Counting the bound states of a Hulthén potential with exponential terms

A particle in three dimensions has H = −∇² + V with V = −2/(e^r − 1) − 6e^(−2r) (ħ²/2m = 1). How many levels E₀ < E₁ < … lie below the continuum among s states? Also enclose the highest of them.

Bounds are rounded outwards (lower ones down, upper ones up). Gaps and percentages come from the rounded numbers as printed.

All levels below are those among s states. On u = rψ, with u(0) = 0, H acts as −u″ + Vu. Put z = 1 − e^(−r) ∈ (0, 1), so that z′ = 1 − z and V = −2/z − 4 + 12z − 6z². The continuum starts at 0, which is also the min–max value of any level that doesn't exist.

The Hulthén potential V₀ = −4/z has levels eₙ = −(4 + (n + 1)²)²/(2n + 2)² while (n + 1)² < 4, and a continuum from −4. Since
  z(V − V₀ − 4) = 2 − 8z + 12z² − 6z³ = (1 − z)[6(z − 1/2)² + 1/2] ≥ 0
min–max gives E₁ ≥ −4 + 4 = 0. So there is at most one level among s states.

The state u = z e^(−ar) has ⟨zⁿ⁺¹⟩/⟨zⁿ⟩ = (n + 3)/(2a + n + 3), and kinetic energy a(a + 1). So ⟨H⟩ = a(a + 1) − 2(a + 1) − 4 + 36/(2a + 3) − 36/((a + 2)(2a + 3)), which has a minimum near a = 1.05, and a = 1 gives E₀ ≤ 2 − 4 − 4 + 36/5 − 12/5 = −6/5 = −1.2. That is below 0, so the count among s states is exactly one.

For real W(r), integrating ‖u′ + Wu‖² by parts gives H = A†A + U, with A = d/dr + W and U = V + W′ − W² (it is enough to treat u that vanish near r = 0). As A†A ≥ 0, E₀ ≥ inf U, and a number lies under U if the difference can be written with no negative term. With W = a/z + b, U = −(a² + a)/z² + (−2ab + a − 2)/z − b² − 4 + 12z − 6z², and inf U is largest near a = −1.00 and b = 2.18. For W = 9/4 − 1/z,
  W′ = 1/z² − 1/z and W² = 1/z² − 9/(2z) + 81/16
  U = 3/(2z) − 145/16 + 12z − 6z²
  z(U + 25/16) = 3/2 − 15z/2 + 12z² − 6z³ = 6(1 − z)(z − 1/2)² ≥ 0
so E₀ ≥ −25/16 > −1.57.

So −1.57 ≤ E₀ ≤ −1.20, a gap of 31% of its binding energy. Numerically (uncertified) E₀ ≈ −1.213. On the same scale the lower bound misses it by 29%, and the upper by 1.1%.